Weighted clusters for the spin-1/2 J–Q model on the maple-leaf lattice with the diameters of its hexagons, J = (1, 1, 1, 1), Q = 1

Spins 1/2 sit on the infinite maple-leaf lattice with the diameters of its hexagons. Its 2D cell has six sites (A1 to A6), and A4(1,1) is A4 shifted by (1,1) cells. Each cell's 18 bonds form four symmetry classes:
class 1, J₁ = 1: A1–A3, A1–A6, A2–A4, A2–A5, A3–A6, A4–A5 (making triangles)
class 2, J₂ = 1: A1–A2, A3–A4(1,1), A5–A6(0,−1) (making dimers)
class 3, J₃ = 1: A1–A4(1,1), A1–A5, A2–A3(−1,−1), A2–A6, A3–A5(0,1), A4–A6(0,−1) (making hexagons)
class 4, J₄ = 1: A1–A2(1,0), A3–A4(1,2), A5–A6(1,0) (diameters, making dimers)
H = Σ J Sᵢ·Sⱼ − Q Σ R counts each bond once, with Q = 1 and ħ = 1. Each cell has a term R on the rings A1–A2(1,0)–A3(0,−1)–A4(1,1), A1–A2(1,0)–A6(1,0)–A5 and A3–A4(1,2)–A6(1,1)–A5(0,1). On a ring 1–2–3–4, R = Π₁₂Π₃₄ + Π₁₄Π₂₃, with the singlet projector Πᵢⱼ = 1/4 − Sᵢ·Sⱼ. Bound the ground-state energy per site, e.

Bounds are rounded outwards (lower ones down, upper ones up). Unless stated otherwise, gaps and percentages come from the printed numbers.

Let c₁, c₂, c₃, c₄ be the means of ⟨S·S⟩ over each class and r that of ⟨R⟩ over the rings. Then e = c₁ + 0.5 c₂ + c₃ + 0.5 c₄ − 0.5 r. One bond has S·S = −3/4, 1/4 at total spin 0, 1, with levels −0.75, 0.25. R lies between 0 and 3/2. Term by term, e ≥ −3 × 0.75 − (1/2) × 1.5 = −3.0000.

Any state bounds e from above. These repeat a unit along the given cell vectors, perhaps with commuting or disjoint gates on top, so that interval arithmetic can evaluate them on the infinite lattice.
optimized unit | repeated by | e ≤
18 unentangled spins | (1,2) (1,−1) | −0.6978
one 12-site cluster | (1,2) (1,0) | −1.2043
one 12-site cluster joined by three 4-site gates | (1,2) (1,0) | −1.2052

For Anderson's cluster bound, spread one cell's total couplings, 6 for c₁, 3 for c₂, 6 for c₃, 3 for c₄ and −3 for r, over the matching terms in a cluster, to make an operator W. Averaged over its symmetry copies, ⟨W⟩ = 6e in the ground state, so e ≥ λ/6 for its lowest eigenvalue λ. The weights can be tuned, and other terms added with weights that cancel over equivalent places, since neither changes that average. These are four of 34 clusters tried with tuned weights, each the best trade-off of bound and simplicity in its size range, except III, picked as a weaker contrast:
I, A1 with its six neighbours and one further site: A1, A4(1,1), A3, A6, A2, A5, A2(1,0), A6(1,0)
II, A1 with its six neighbours and three further sites: A1, A4(1,1), A3, A6, A2, A5, A2(1,0), A6(1,0), A3(0,−1), A6(0,−1)
III, a class-2 bond with six of its eight neighbours and two further sites: A1, A2, A5, A6, A3(−1,−1), A4(1,1), A1(−1,0), A2(1,0), A3(0,−1), A4(0,1)
IV, A1 with its six neighbours and six further sites: A1, A4(1,1), A3, A6, A2, A5, A2(1,0), A6(1,0), A3(0,−1), A4, A6(0,−1), A2(1,1), A5(1,1)

The table has certified lower bounds on e, with the number of free weights in brackets. The gap is from a row's best bound to the best trial state's energy, relative to 1.1427, that state's depth below the infinite-temperature energy −0.0625.
cluster | sites | bonds by class | equal weights | tuned weights | added pair terms | added four-site terms | gap | seconds
I | 8 | 4+2+5+2 | −1.5952 | −1.2756 (9) | −1.2748 (15) | −1.2729 (36) | 5.9% | 0.3
II | 10 | 5+3+7+3 | −1.3735 | −1.2619 (16) | −1.2588 (31) | not run | 4.7% | 0.6
III | 10 | 2+1+8+4 | −1.5205 | −1.3463 (4) | −1.3411 (7) | −1.3404 (13) | 12% | 0.4
IV | 13 | 10+4+9+3 | −1.4302 | −1.2523 (24) | −1.2442 (59) | not run | 3.4% | 13
On IV, tuned weights close 79% of the gap from −1.4302 and added pair terms 3.6%. The 8 sites of I beat the 10 of III by 0.0675.

Number the sites of I from 1 to 8. Each row's terms share its weight evenly.
for | terms | equal weight | mean in a ground state of that W | tuned weight
c₁ | 1–3 | 1.5 | 0.035 | 3.05
c₁ | 1–4 | 1.5 | −0.068 | 2.02
c₁ | 3–4 | 1.5 | −0.310 | 0.22
c₁ | 5–6 | 1.5 | −0.130 | 0.71
c₂ | 1–5 | 1.5 | 0.070 | 1.95
c₂ | 2–3 | 1.5 | −0.646 | 1.05
c₃ | 1–2 | 1.2 | −0.045 | 5
c₃ | 1–6 | 1.2 | −0.444 | 2.22
c₃ | 2–8 | 1.2 | −0.096 | 0.55
c₃ | 4–5 | 1.2 | −0.638 | 0.32
c₃ | 7–8 | 1.2 | −0.452 | −2.09
c₄ | 1–7 | 1.5 | −0.543 | 5.19
c₄ | 6–8 | 1.5 | −0.525 | −2.19
r | 1–7–8–6 | −3 | 1.462 | −3
Equal weights let c₃ be −0.638 on 4–5 but −0.045 on the equivalent 1–2. Tuning gives these two terms the weights 0.32 and 5.0, and both means become −0.259 in a mixture of the tuned W's lowest states. For total Sᶻ = 0, 1, 2, 3, 4, W's lowest levels are −7.6552, −7.6538, −7.6522, −7.1278, 4.5000. With these rounded weights, interval Cholesky factorization proves W ≥ −7.6552, so e ≥ −1.2759. The table's −1.2756 comes from a separate certificate, with the weights tuned to seven decimals.

That optimum still tells apart operators that the lattice makes equivalent. Added terms equalize the sets (a) and (b) in turn, each the best of up to four tried, using four of the six further free weights.
set | added terms | mean just before its turn | weight
(a) | S·S on 1–8 | 0.194 | 0.304
(a) | S·S on 2–6 | 0.191 | −0.402
(a) | S·S on 2–7 | 0.190 | −0.939
(a) | S·S on 6–7 | 0.194 | 1.037
(b) | S·S on 2–4 | 0.202 | −0.18
(b) | S·S on 3–5 | 0.217 | 0.18
The 14 earlier weights are now 3.153, 2.019, 0.243, 0.585, 1.895, 1.105, 4.649, 2.425, 0.37, 0.34, −1.784, 5.262, −2.262, −3. With this rounding, W ≥ −7.6497, so e ≥ −1.2750, a gain of 0.0009. With unrounded weights, the two steps bring 48% and 52% of the gain. The table's −1.2748 comes from a separate certificate, with all 15 free weights tuned to seven decimals.

The best lower bound is the table's entry for IV with added pair terms, whose certificate isn't printed. So −1.2442 ≤ e ≤ −1.2052, which is 0.5074 to 0.5464 below the unentangled state's −0.6978. Diagonalizing 18 sites with periods (1,2) (1,−1) gives an uncertified −1.2278.
uncertified mean | optimum of cluster IV | best trial state | difference × coefficient in e
c₁ | −0.0789 | −0.0103 | 0.0686
c₂ | −0.0231 | 0.0017 | 0.0124
c₃ | −0.2597 | −0.2814 | −0.0217
c₄ | −0.5939 | −0.5992 | −0.0027
r | 1.1941 | 1.2294 | −0.0177
The last column adds up to 0.0389, which differs from cluster IV's gap of 0.0390 owing to rounding.

Retuning cluster IV, without added terms, at other values of Q gives these bounds, beside some of its uncertified means:
Q | e ≥ | r
0.25 | −0.8332 | 1.01
0.5 | −0.9651 | 1.09
0.75 | −1.1058 | 1.15
1.25 | −1.4026 | 1.21
1.5 | −1.5557 | 1.23
2 | −1.8673 | 1.26
Used as a trial state at another Q, the original ground state has energy e + (−0.5 r)(Q − 1), which can't be below that row's bound. Since e ≤ −1.2052, Q = 2 gives r ≤ (−1.8673 + 1.2052)/(−0.5) ≤ 1.325 and Q = 0.25 gives r ≥ (−0.8332 + 1.2052)/0.375 ≥ 0.992.